The mixture A₃B in a three-dimensional trap, with Gaussian forces

Three bosons A of mass 1 and one particle B of mass 4 move in ℝ³, each with p²/2m + ½mx² (ħ = ω = 1). A pair at distance r has V = −exp(−r²/4) for AA and V = −exp(−r²/4) for AB. E is the ground-state energy.

Bounds, including those on the pairs' levels, are rounded outwards (lower ones down, upper ones up). The gap and percentages come from the printed numbers.

The total mass is 3 + 4 = 7. Post's identity makes H − 3/2 a sum of pair terms ½wp² + ½kr² + V, with k = mm′/7 and w = (m + m′)²/(7mm′). Bazley's projection certifies their levels.
pair | number | k | w | √(wk) | first order | level ≥
AA | 3 | 1/7 | 4/7 | 0.2857 | 0.4286 − 0.5443 | −0.1905
AB | 3 | 4/7 | 25/28 | 0.71429 | 1.0714 − 0.6650 | 0.3818
So E ≥ 1.5 − 3 × 0.1905 + 3 × 0.3818 = 2.0739.

The internal kinetic energy of A₃ can be reshared, since any normalized mix of pᵢ − P/N, pⱼ − P′/N′ and two species' relative momentum is conjugate to r, with P and P′ their total momenta. A share s from N bosons of total mass M gives like pairs w = 4s/M, and n unlike pairs √w = Σ√(s(N − 1)²/Mn) + √((M + M′)²/7MM′n). A gives 0.56 (was 3/7) to AA and 0.44 (was 4/7) to AB (0.16 s to optimize).
pair | w, rounded down | √(wk) | first order | level ≥
AA | 0.56 × 4/3 ≥ 0.74666 | 0.3266 | 0.4899 − 0.5076 | −0.0896
AB | [√(0.44 × 4/9) + √(7/36)]² ≥ 0.77999 | 0.6676 | 1.0014 − 0.6809 | 0.2960
Now E ≥ 1.5 − 3 × 0.0896 + 3 × 0.2960 = 2.1192.

From above take exp(−½Σar²), with a = 0.24 for AA and 0.7 for AB. A pair has ⟨r²⟩ = (3/2)R and ⟨exp(−r²/4)⟩ = (1 + R/4)^(−3/2), where R is its resistance in a network of conductances a. Modes within A have stiffness 3 × 0.24 + 1 × 0.7 = 1.42. Energies are rounded up.
pair | R | (3/4)a(1/m + 1/m′) | (3/4)kR | ⟨V⟩ | all such pairs
AA | 2/1.42 ≈ 1.40845 | 0.36000 | 0.15091 | −0.63603 | −0.37536
AB | (2/3)/1.42 + 1/2.100 ≈ 0.94567 | 0.65625 | 0.40529 | −0.72736 | 1.00254
With the centre of mass, E ≤ 2.1272.

So 2.1192 ≤ E ≤ 2.1272. The gap 0.0080 is 0.20% of the trial state's Σ|⟨V⟩| = 4.09, and resharing closed 85% of Post's. Gaussians of the unrounded widths overshoot the reshared levels by totals of 0.0062 for AA and 0.0016 for AB, leaving 0.0002 for the trial state's extra kinetic energy and rounding. Without the trap this state has internal energy −1.041 or less, so some of the atoms bind by themselves.

Changing only AB gives:
V for AB | A's share to AB | Post | reshared | upper
exp(−r²/4) | 0.24 | 6.046 | 6.267 | 6.282
−0.5 exp(−r²/4) | 0.39 | 3.125 | 3.199 | 3.208
−2 exp(−r²/4) | 0.51 | −0.114 | −0.103 | −0.093